Partition function of an Ising spin glass on a 2×3×3 cubic block

Spins σ = ±1 on sites a to r have H = −ΣJσσ′ over 33 bonds.
J = 1: ag, bd, bh, cd, ce, gi, gm, io, jl, jp, kl, lr, np, op, oq, pr
J = −1: ab, ac, ci, df, dj, ef, ek, fl, gh, hj, hn, ij, ik, kq, mn, mo, qr
Bound ln Z at kT = 2.

Bounds are rounded outwards (lower ones down, upper ones up), and the gaps between them come from the printed numbers.

As a trial state, keep only the tree ab, ag, bd, bh, cd, ce, ef, gm, hj, ik, jl, jp, kl, kq, lr, np, oq. Correlations multiply along it, with t = tanh(1/2) = 0.4621, so the other bonds' J⟨σσ⟩ are: ac via bd, t³; ci via dbhjlk, −t⁷; df via ce, t³; dj via bh, t³; ek via cdbhjl, t⁷; fl via ecdbhj, −t⁷; gh via ab, t³; gi via abhjlk, −t⁷; hn via jp, t³; ij via kl, t³; io via kq, t³; mn via gabhjp, −t⁷; mo via gabhjlkq, t⁹; op via qklj, −t⁵; pr via jl, t³; qr via kl, t³. Gibbs–Bogoliubov adds (9t³ − t⁵ − 3t⁷ + t⁹)/T to 18 ln 2 + 17 ln cosh(1/2), so ln Z ≥ 14.945. Retuning the tree's correlations gives 15.287, with lr moving most, to 0.75.

If a random tree contains each bond with probability ρ, then H is the mean of tree models with couplings J/ρ, and convexity bounds ln Z from above. With the two trees
ag, bd, bh, cd, ce, ef, fl, gh, gi, hj, hn, ik, jp, kq, lr, mo, oq
ab, ac, ci, df, dj, ek, gm, hn, ij, io, jl, kl, mn, np, op, pr, qr
equally likely, ln Z ≤ 18 ln 2 + 16 ln cosh(1) + ln cosh(1/2) ≤ 19.538. Over all 49,766,400 spanning trees, ρ is the effective resistance: 2/5 on ij; 331/720 on ci, dj, gi, hj, ik, io, jl, jp; 17/36 on cd, gh, kl, op; about 0.55 on ac, ag, bd, bh, ce, df, ek, fl, gm, hn, kq, lr, mo, np, oq, pr; 407/720 on ab, ef, mn, qr. The unrounded values give 19.504.

Any n sites can hold Σρ ≤ n − 1, and within that limit the best ρ evens out |J|/ρ. The densest part is the whole graph, with Σ|J| = 33 for 17 tree bonds. So ln Z ≤ 18 ln 2 + 17 ln cosh(33/34) ≤ 19.474, whatever the signs.

Splitting Z by the relative signs of some spins merges them into one, which feels the sum of their fields. Each line bounds one branch's ln Z with its own best ρ, after any constant ΣJσσ′/T among the merged spins.
c = j: field −a + e − h − 2i + l + p; 17 ln 2 + ln cosh(1) + 15 ln cosh(29/30) ≤ 18.3468
c = −j: field −a + 2d + e + h − l − p; 17 ln 2 + ln cosh(1) + 15 ln cosh(29/30) ≤ 18.3468
c = j = f: field −a − d − h − 2i + p; 16 ln 2 + ln cosh(1) + 9 ln cosh(17/18) + 4 ln cosh(7/8) + ln cosh(1/2) ≤ 16.54179
c = j = −f: field −a + d + 2e − h − 2i + 2l + p; 16 ln 2 + 4 ln cosh(9/8) + 11 ln cosh(1) ≤ 17.99019
c = −j = f: field −a + d + h − 2l − p; 16 ln 2 + ln cosh(1) + 13 ln cosh(12/13) + ln cosh(1/2) ≤ 16.53861
c = −j = −f: field −a + 3d + 2e + h − p; 16 ln 2 + ln cosh(3/2) + ln cosh(1) + 13 ln cosh(12/13) ≤ 17.27393
The table sums Z over these branches and those of further splits, giving each its own retuned tree for the lower bound. The spins are picked greedily for the upper bound, in an untimed search. Gaps are relative to ln Z − 18 ln 2, which by enumeration is 3.978.
spins merged | ln Z ≥ | ln Z ≤ | gap | time
cj | 15.451 | 19.040 | 90% | 0.3 s
cjf | 15.647 | 18.662 | 76% | 0.4 s
cjfg | 15.810 | 18.218 | 61% | 0.7 s
cjfgo | 16.136 | 17.546 | 35% | 1 s
cjfgok | 16.261 | 17.011 | 19% | 1 s
cjfgokr | 16.316 | 16.829 | 13% | 3 s
cjfgokrn | 16.377 | 16.648 | 6.8% | 5 s

Of 20 rings of 4 bonds, 9 are frustrated. Enumeration gives the levels −23 (×6), −21 (×44), −19 (×148), −17 (×458), … and ln Z = 16.455. Bethe's choice ρ = 1 gives 16.440. At other temperatures, without branching, ln Z is bounded as follows.
T | tree ≥ | exact | reweighted ≤
8 | 12.61 | 12.73 | 12.98
4 | 13.04 | 13.50 | 14.41
1 | 24.88 | 25.80 | 34.04
1/2 | 47.40 | 47.93 | 66.71